The magnetization curve of a spin-(½, 1) Heisenberg strip with two sites, one pentagon and one hexagon per cell

Each cell n ∈ ℤ has spins aₙ and bₙ of lengths ½ and 1 (ħ = 1), and

H = H₀ − h Sᶻ_total, with H₀ = Σₙ [aₙ·aₙ₊₁ + aₙ·bₙ₊₁ + bₙ·aₙ₊₂].

Bound M, the ground state's Sᶻ per cell, for h ≥ 0.

Bounds on energies, M and h are rounded outwards (lower ones down, upper ones up). Widths come from the printed bounds.

Let e(h) be the ground-state energy per cell. At h = 3.6, the translates of

K = 0.5 a₁·a₂ + 0.5 a₂·a₃ + a₁·b₂ + b₁·a₃ − 1.5 aᶻ₁ − 0.6 aᶻ₂ − 1.5 aᶻ₃ − 1.8 bᶻ₁ − 1.8 bᶻ₂

add up to H. The lowest sectors of K begin at −3.543 for total Sᶻ = ½ (18 states), −4.501 for 3/2 (12), −4.489 for 5/2 (5) and −4.15 for 7/2 (1). So e(3.6) ≥ −4.501.

Below, L ≤ e comes in the same way from clusters of up to nine spins, with optimized weights. These are separate certificates, which are not printed, and L(3.6) = −4.302 improves on the bound from K. A matrix-product state with ⟨H₀⟩ ≤ ε and magnetization m (both rounded safely) gives e ≤ U = ε − hm, rounded up. Reversing all spins shows that M ≥ 0 for h > 0. A ground state at h is a trial state at h′, so (h′ − h)M ≤ U(h) − L(h′), and the best h′ on each side gives the last column. A cluster certificate proves M = 1.5 for h > 4.236.

h | ε | m | U | L | proved M
0 | −1.5453 | 0 | −1.5453 | −1.668 | within ±0.53
0.4 | −1.465 | 0.4658 | −1.6513 | −1.767 | 0 to 0.68
0.8 | −1.4501 | 0.5 | −1.8501 | −1.969 | 0.22 to 0.76
1.2 | −1.3634 | 0.5819 | −2.0616 | −2.2 | 0.36 to 0.87
1.6 | −1.1869 | 0.7072 | −2.3184 | −2.456 | 0.45 to 0.97
2 | −0.9624 | 0.8333 | −2.629 | −2.761 | 0.55 to 1.03
2.4 | −0.6081 | 1 | −3.0081 | −3.104 | 0.69 to 1.07
2.8 | −0.6081 | 1 | −3.4081 | −3.477 | 0.80 to 1.12
3.2 | −0.2837 | 1.1061 | −3.8232 | −3.864 | 0.89 to 1.20
3.6 | −0.0219 | 1.1832 | −4.2814 | −4.302 | 1.04 to 1.30
4 | 0.546 | 1.3301 | −4.7744 | −4.799 | 1.18 to 1.44
4.4 | 1.25 | 1.5 | −5.35 | −5.35 | 1.5

The trial states stay at m ≈ 1 (2/3 of saturation) from h = 2.4 to 2.8, but with U − L up to 0.0959 there, M is held only loosely. The trial state at h = 2.4 has, averaged over n, ⟨aᶻₙ⟩ = 0.068, ⟨bᶻₙ⟩ = 0.932, ⟨aₙ·aₙ₊₁⟩ = −0.328, ⟨aₙ·bₙ₊₁⟩ = −0.140 and ⟨bₙ·aₙ₊₂⟩ = −0.140.

At h = 2.8, the rows 2 and 3.6 give (−2.761 + 3.4081)/0.8 ≤ M ≤ (−3.4081 + 4.302)/0.8. That interval depends on the cluster (a run of sites in the order a₁, b₁, a₂, …) as follows. The row a₁…a₃ beats the −4.501 of K on the same cluster, because K has simple weights in place of the optimal ones.

best of up to three clusters of each length, by the sum of both L | L(2) | L(3.6) | M(2.8) | width, as a part of saturation | time
a₁…a₃ | −3.148 | −4.492 | 0.32 to 1.36 | 69% | 0.06 s
a₁…b₃ | −3.04 | −4.473 | 0.46 to 1.34 | 59% | 0.1 s
a₁…a₄ | −2.801 | −4.319 | 0.75 to 1.14 | 26% | 0.4 s
a₁…b₄ | −2.786 | −4.316 | 0.77 to 1.14 | 25% | 0.7 s
first table (up to 9 spins) | −2.761 | −4.302 | 0.80 to 1.12 | 21% | 2 s

The rounded table can't prove an exactly flat plateau, but it limits how wide one can be. A state of magnetization M has ⟨H₀⟩ ≥ L + hM for every row of the first table. To be a ground state it must lie at or below every trial energy, which is possible only between the fields listed here for chosen values of M.

M | ⟨H₀⟩ ≥ | lowest h | highest h
0 | −1.668 | 0 | (−1.4501 + 1.668)/0.5 ≤ 0.44
1/2 | −1.567 | 0 | (−0.9624 + 1.567)/(0.8333 − 0.5) ≤ 1.82
1 | −0.664 | (−0.664 + 0.9624)/(1 − 0.8333) ≥ 1.79 | (−0.0219 + 0.664)/(1.1832 − 1) ≤ 3.51